A stack of six layers of electrons and holes

Fermions with the Coulomb interaction fill parallel planes, each with density 1/(πr_s²) and a neutralizing background in that plane, with no tunnelling. In Hartree units, we bound the ground-state energy per particle, ε, for d = 4, 10 and 30.

Layer | Height z | Charge | r_s | Flavours | Principal masses
1 | 0 | −1 | 15 | 6 | 1
2 | d | 1 | 15 | 2 | 5
3 | 2d | 1 | 15 | 6 | 1
4 | 3d | 1 | 10 | 2 | 1, 5
5 | 4d | 1 | 15 | 1 | 1, 2
6 | 6d | −1 | 6 | 6 | 1

Bounds on ε are rounded outwards (lower ones down, upper ones up). Gaps and the trial's gain come from the printed numbers.

A layer with ν flavours has kinetic energy at least t = 1/(ν m r_s²), and its Fermi sea has the exchange energy −8/(3π√ν r_s), with m the masses' geometric mean and exchange reduced by the ellipse. From above, each layer is independently a sea, a polarized sea or a crystal (a polarized determinant of Gaussians on a triangular lattice). Let x be its share of the particles.

Layer | Share x | t | Exchange | Best state | Kinetic | Potential
1 | 4/50 | 0.000741 | −0.0231 | crystal | 0.00890 | −0.06627
2 | 4/50 | 0.000444 | −0.0400 | crystal | 0.00339 | −0.07004
3 | 4/50 | 0.000741 | −0.0231 | crystal | 0.00890 | −0.06627
4 | 9/50 | 0.002236 | −0.0577 | crystal | 0.01202 | −0.09940
5 | 4/50 | 0.003143 | −0.0562 | crystal | 0.00789 | −0.06753
6 | 25/50 | 0.004630 | −0.0578 | crystal | 0.03522 | −0.15304
So Σxt = 0.003123 and ε ≤ −0.0939.

From below (Onsager, Lieb–Narnhofer), smear each charge of layer i, and its background, over a ball of radius Rᵢ, and let zᵢⱼ be the layers' distances. By Newton's theorem that can only lower repulsion, and leaves attraction alone if Rᵢ + Rⱼ ≤ zᵢⱼ. The smeared energy is positive, once the self-energies 3x/(5R) are added. A sheet's potential is −2πn|z|, so unsmearing the backgrounds costs xᵢ⟨|zᵢⱼ + h − h′| − zᵢⱼ⟩/r_s,j² for each ordered pair of layers, h and h′ being heights in their balls. Within a layer that's 18xR/(35r_s²). For hollow shells 3/5 and 18/35 become 1/2 and 2/3.

d = 4 | 1 | 2 | 3 | 4 | 5 | 6
R | 1.97 | 2.03 | 6.03 | 7.1 | 3.1 | 4.9
R/r_s | 0.13 | 0.14 | 0.40 | 0.71 | 0.21 | 0.82
self-energy | 0.024365 | 0.023645 | 0.007960 | 0.015211 | 0.015484 | 0.061224
own background | 0.000360 | 0.000371 | 0.001103 | 0.006573 | 0.000567 | 0.035000
Opposite charges about touch for 1–2 (1.97 + 2.03 ≤ 4), 1–3 (1.97 + 6.03 ≤ 8), 4–6 (7.1 + 4.9 ≤ 12) and 5–6 (3.1 + 4.9 ≤ 8). The overlap 3–4 (6.03 + 7.1 > 4) costs 0.001204, 4–5 (7.1 + 3.1 > 4) costs 0.000638 and 2–3 (2.03 + 6.03 > 4) costs 0.000115. The remaining overlaps 2–4 and 3–5 together cost less than 0.000001. So ε ≥ 0.003123 − 0.147889 − 0.043974 − 0.001958, which certifies −0.1907.

d = 10 | 1 | 2 | 3 | 4 | 5 | 6
R | 5 | 5 | 11.5 | 9.6 | 12 | 6.5
R/r_s | 0.33 | 0.33 | 0.77 | 0.96 | 0.80 | 1.1
self-energy | 0.009600 | 0.009600 | 0.004174 | 0.011250 | 0.004000 | 0.046154
own background | 0.000914 | 0.000914 | 0.002103 | 0.008887 | 0.002194 | 0.046429
Opposite charges about touch for 1–2 (5 + 5 ≤ 10). The overlap 4–5 (9.6 + 12 > 10) costs 0.000632, 3–4 (11.5 + 9.6 > 10) costs 0.000558 and 2–3 (5 + 11.5 > 10) costs 0.000066. The remaining overlap 3–5 costs less than 0.000001. So ε ≥ 0.003123 − 0.084778 − 0.061441 − 0.001257, which certifies −0.1444.

d = 30 | 1 | 2 | 3 | 4 | 5 | 6
R | 15 | 15 | 16.2 | 10.8 | 16.2 | 6.5
R/r_s | 1.0 | 1.0 | 1.1 | 1.1 | 1.1 | 1.1
self-energy | 0.003200 | 0.003200 | 0.002963 | 0.010000 | 0.002963 | 0.046154
own background | 0.002743 | 0.002743 | 0.002962 | 0.009998 | 0.002962 | 0.046429
Opposite charges about touch for 1–2 (15 + 15 ≤ 30). The overlap 2–3 costs less than 0.000001. So ε ≥ 0.003123 − 0.068480 − 0.067837 − 0.000001, which certifies −0.1332.

ε ≥ | d = 4 | d = 10 | d = 30
equal shells | −0.2697 (R = 2) | −0.1540 (R = 5) | −0.1480 (R = 6.6)
unequal shells | −0.1808 | −0.1468 | −0.1386
unequal balls | −0.1907 | −0.1444 | −0.1332
best gap/0.0970, the trial's gain over Σxt | 90% | 52% | 41%